Grand potential of free fermions on the stacked kagome lattice at T = 1/2

The infinite stacked kagome lattice has sites A, B and C in each cell (r₁,r₂,r₃). The bonds are A–A(0,0,1), A–B, A–B(−1,0,0), A–C, A–C(0,−1,0), B–B(0,0,1), B–C, B–C(1,−1,0), C–C(0,0,1) and their translates, where a bare letter means cell 0. Spinless fermions hop with the one-particle matrix h, whose elements are −1 on every bond, at zero chemical potential. With Boltzmann's constant 1, bound W = −T ln 2 − Ω, where Ω is the grand potential per site.

Bounds are rounded outwards (lower ones down, upper ones up), and the gaps between them come from the printed numbers.

Over h's eigenvalues ε, Ω = ⟨ε⟩/2 − T⟨ln 2cosh(ε/2T)⟩. So W is the mean of g(x) = (1/2) ln cosh(√x) over the spectrum of x = h². As a sum of T ln(1 + x/ν²) over Matsubara frequencies ν, g has derivatives of alternating sign. The largest absolute row sum of h is 6, so x ≤ 36.

Summing the squares in a row of hᵏ gives the diagonal of h²ᵏ.
h²: 6×1² = 6; h⁴: 6² + 8×2² + 14×1² = 82; h⁶: 2×15² + 4×13² + 4² + 32×3² + 10×2² + 14×1² = 1484; h⁸: 82² + 8×40² + 2×28² + 4×27² + 4×24² + 4×23² + 2×16² + 20×8² + 26×6² + 40×4² + 4×3² + 2×2² + 18×1² = 31858.

For k = 0, 1, …, the moments mₖ = ⟨xᵏ⟩ begin 1, 6, 82, 1484, 31858, 771276, 20333804, 568897832. The means of (36 − x)xᵏ begin 30, 134, 1468, 21566, 375612, 7432132.

A Gauss, Radau or Lobatto rule replaces the spectrum by a few weighted nodes with the same moments up to order K, fixing none, one or both ends of x's range as nodes. The others are the roots of a polynomial that is orthogonal under the weight which vanishes at those ends. The rule integrates a Hermite interpolant of g, whose remainder has one sign, so rules with a node at 0 give lower bounds and the others upper bounds.
K = 1: Lobatto gives (5/6) g(0) + (1/6) g(36), so W ≥ 0.442.
   Gauss gives g(6), so W ≤ 0.882.
K = 2: Radau gives (23/41) g(0) + (18/41) g(41/3), so W ≥ 0.659.
   Radau gives (450/473) g(67/15) + (23/473) g(36) ≈ 0.683 + 0.129, so W ≤ 0.812.
K = 3: Lobatto gives 0.4936 g(0) + 0.4884 g(734/67) + 0.01804 g(36) ≈ 0 + 0.639 + 0.048, so W ≥ 0.687.
   Gauss, from the roots of 23x² − 496x + 1090, gives 0.7881 g(2.484) + 0.21186 g(19.082) ≈ 0.3644 + 0.3893, so W ≤ 0.754.
K = 4: Radau, from the roots of 109x² − 3473x + 20505, gives 0.4197 g(0) + 0.4904 g(7.827) + 0.08994 g(24.04) ≈ 0 + 0.517 + 0.189, so W ≥ 0.706.
   Radau, from the roots of 6521x² − 112567x + 183705, gives 0.7075 g(1.825) + 0.2831 g(15.44) + 0.009389 g(36) ≈ 0.256 + 0.458 + 0.025, so W ≤ 0.739.
K = 5: Lobatto, from the roots of 36741x² − 933656x + 4315303, gives 0.3752 g(0) + 0.4659 g(6.074) + 0.15305 g(19.338) + 0.005846 g(36) ≈ 0 + 0.414 + 0.283 + 0.016, so W ≥ 0.713.
   Gauss, from the roots of 8605x³ − 355534x² + 3373273x − 3855670, gives 0.6290 g(1.321) + 0.3299 g(12.20) + 0.04113 g(27.79) ≈ 0.174 + 0.462 + 0.094, so W ≤ 0.730.

Gaps are relative to the last row's midpoint, W ≈ 0.722, and some odd K are skipped.
K | W ≥ | W ≤ | gap/W
6 | 0.7181 | 0.7267 | 1.2%
7 | 0.7197 | 0.7242 | 0.62%
8 | 0.7207 | 0.7232 | 0.35%
10 | 0.72156 | 0.72226 | 0.097%
12 | 0.72178 | 0.72200 | 0.030%
14 | 0.721852 | 0.721918 | 0.0091%
These rules and 14 exact moments took 0.4 s. The high-temperature series begins 3/2 − 41/12 + 742/45 − 270793/2520 ≈ −92.89, with growing terms. Over a range of T, K = 8 gives:
T | W ≥ | W ≤
2 | 0.333250 | 0.333251
1 | 0.535622 | 0.535660
1/2 | 0.7207 | 0.7232
1/4 | 0.840 | 0.858
1/8 | 0.903 | 0.940

Now reverse the hopping's sign on the bond B–C and its translates.
h²: 6×1² = 6; h⁴: 6² + 8×2² + 14×1² = 82; h⁶: 2×15² + 4×13² + 32×3² + 14×1² = 1428.
The moments become 1, 6, 82, 1428, 27314, 548676, …, first differing at m₃. With the same K for both models, it takes K = 7 to prove that this lowers Ω, by W ≥ 0.7244 against the old bound, W ≤ 0.7242.